An expectation value from energy bounds for a hindered plane rotor

(a) A plane rotor has H = −d²/dθ² + V with V = −(1/4) cos 2θ + cos 4θ, on 2π-periodic functions and in units of its rotational constant. E₀ is its lowest energy. Enclose ⟨cos²θ⟩₀, the average in the eigenstate of energy E₀.
(b) As in (a), with V = −(1/2) cos 2θ + cos 4θ.

Bounds are rounded outwards (lower ones down, upper ones up). Gaps and percentages come from the rounded numbers as printed.

(a) The ground state has no node, so work among states even in θ. With c = cos θ ∈ [−1, 1], V = 8c⁴ − 17c²/2 + 5/4.

If H + λO ≥ e, then E₀ + λ⟨O⟩₀ ≥ e. With an upper bound on E₀, each sign of λ bounds ⟨O⟩₀ from one side. Here O = c². Take ψ = 1 + 2c²/3 − 8c⁴/15, so that ψ′ = (32c³/15 − 4c/3) sin θ. Averaging over the normalized measure, ⟨cⁿ⁺²⟩/⟨cⁿ⟩ = (n + 1)/(n + 2) and odd moments vanish, so ⟨c²⟩ = 1/2, ⟨c⁴⟩ = 3/8, ⟨c⁶⟩ = 5/16, ⟨c⁸⟩ = 35/128, ⟨c¹⁰⟩ = 63/256 and ⟨c¹²⟩ = 231/1024. Then
  norm = ⟨64c⁸/225 − 32c⁶/45 − 28c⁴/45 + 4c²/3 + 1⟩ = 7/90 − 2/9 − 7/30 + 2/3 + 1 = 58/45
  kinetic = ⟨−1024c⁸/225 + 256c⁶/25 − 112c⁴/15 + 16c²/9⟩ = −56/45 + 16/5 − 14/5 + 8/9 = 2/45
  potential = ⟨512c¹²/225 − 608c¹⁰/75 + 64c⁸/45 + 226c⁶/15 − 37c⁴/9 − 41c²/6 + 5/4⟩ = 77/150 − 399/200 + 7/18 + 113/24 − 37/24 − 41/12 + 5/4 = −167/1800
and E₀ ≤ (2/45 − 167/1800)/(58/45) = −3/80 < −0.037.

For real W(θ), integrating ‖ψ′ + Wψ‖² by parts gives H = A†A + U, with A = d/dθ + W and U = V + W′ − W². As A†A ≥ 0, H ≥ inf U, and a number lies under U if the difference can be written with no negative term.

With λ = 1, V becomes 8c⁴ − 15c²/2 + 5/4. For W = (4c/5 − 2c³) sin θ,
  W′ = −8c⁴ + 38c²/5 − 4/5 and W² = −4c⁸ + 36c⁶/5 − 96c⁴/25 + 16c²/25
  U = 4c⁸ − 36c⁶/5 + 96c⁴/25 − 27c²/50 + 9/20
  U − 171/400 = 4c⁸ − 36c⁶/5 + 96c⁴/25 − 27c²/50 + 9/400 = 4(c⁴ − 9c²/10 + 3/40)² ≥ 0
so H + O ≥ 171/400 > 0.427. Hence ⟨O⟩₀ ≥ (171/400 + 0.0375) = 93/200 = 0.465.

With λ = −1, V becomes 8c⁴ − 19c²/2 + 5/4. For W = (3c/2 − 19c³/10) sin θ,
  W′ = −38c⁴/5 + 87c²/10 − 3/2 and W² = −361c⁸/100 + 931c⁶/100 − 159c⁴/20 + 9c²/4
  U = 361c⁸/100 − 931c⁶/100 + 167c⁴/20 − 61c²/20 − 1/4
  U + 33/50 = (361/100)(c⁴ − 49c²/38 + 1/3)² + (1 − c²)(71c²/1200 + 7/1200) + 11/3600 ≥ 0
so H − O ≥ −33/50 = −0.66. Hence ⟨O⟩₀ ≤ (−33/50 + 0.0375)/(−1) = 249/400 < 0.623.

So 0.465 ≤ ⟨cos²θ⟩₀ ≤ 0.623, a gap of 46% of the observable's standard deviation (0.342). Numerically (uncertified) ⟨cos²θ⟩₀ ≈ 0.5258. On the same scale the lower bound misses it by 18%, and the upper by 28%.

(b) With c = cos θ ∈ [−1, 1], V = 8c⁴ − 9c² + 3/2.

Take ψ = 1 + 17c²/20 − 3c⁴/5, so that ψ′ = (12c³/5 − 17c/10) sin θ. Averaging over the normalized measure, ⟨cⁿ⁺²⟩/⟨cⁿ⟩ = (n + 1)/(n + 2) and odd moments vanish, so ⟨c²⟩ = 1/2, ⟨c⁴⟩ = 3/8, ⟨c⁶⟩ = 5/16, ⟨c⁸⟩ = 35/128, ⟨c¹⁰⟩ = 63/256 and ⟨c¹²⟩ = 231/1024. Then
  norm = ⟨9c⁸/25 − 51c⁶/50 − 191c⁴/400 + 17c²/10 + 1⟩ = 63/640 − 51/160 − 573/3200 + 17/20 + 1 = 2321/1600
  kinetic = ⟨−144c⁸/25 + 348c⁶/25 − 221c⁴/20 + 289c²/100⟩ = −63/40 + 87/20 − 663/160 + 289/200 = 61/800
  potential = ⟨72c¹²/25 − 57c¹⁰/5 + 59c⁸/10 + 6547c⁶/400 − 6413c⁴/800 − 129c²/20 + 3/2⟩ = 2079/3200 − 3591/1280 + 413/256 + 6547/1280 − 19239/6400 − 129/40 + 3/2 = −127/800
and E₀ ≤ (61/800 − 127/800)/(2321/1600) = −12/211 < −0.056.

With λ = 1, V becomes 8c⁴ − 8c² + 3/2. For W = (c − 2c³) sin θ,
  W′ = −8c⁴ + 8c² − 1 and W² = −4c⁸ + 8c⁶ − 5c⁴ + c²
  U = 4c⁸ − 8c⁶ + 5c⁴ − c² + 1/2
  U − 7/16 = 4c⁸ − 8c⁶ + 5c⁴ − c² + 1/16 = 4(c⁴ − c² + 1/8)² ≥ 0
so H + O ≥ 7/16 > 0.437. Hence ⟨O⟩₀ ≥ (7/16 + 12/211) = 1669/3376 > 0.494.

With λ = −1, V becomes 8c⁴ − 10c² + 3/2. For W = (17c/10 − 19c³/10) sin θ,
  W′ = −38c⁴/5 + 91c²/10 − 17/10 and W² = −361c⁸/100 + 1007c⁶/100 − 187c⁴/20 + 289c²/100
  U = 361c⁸/100 − 1007c⁶/100 + 39c⁴/4 − 379c²/100 − 1/5
  U + 18/25 = (361/100)(c⁴ − 53c²/38 + 3/8)² + (1/50)(c² − 11/32)² + 511/51200 ≥ 0
so H − O ≥ −18/25 = −0.72. Hence ⟨O⟩₀ ≤ (−18/25 + 12/211)/(−1) = 3498/5275 < 0.664.

So 0.494 ≤ ⟨cos²θ⟩₀ ≤ 0.664, a gap of 50% of the observable's standard deviation (0.339). Numerically (uncertified) ⟨cos²θ⟩₀ ≈ 0.5513. On the same scale the lower bound misses it by 17%, and the upper by 33%.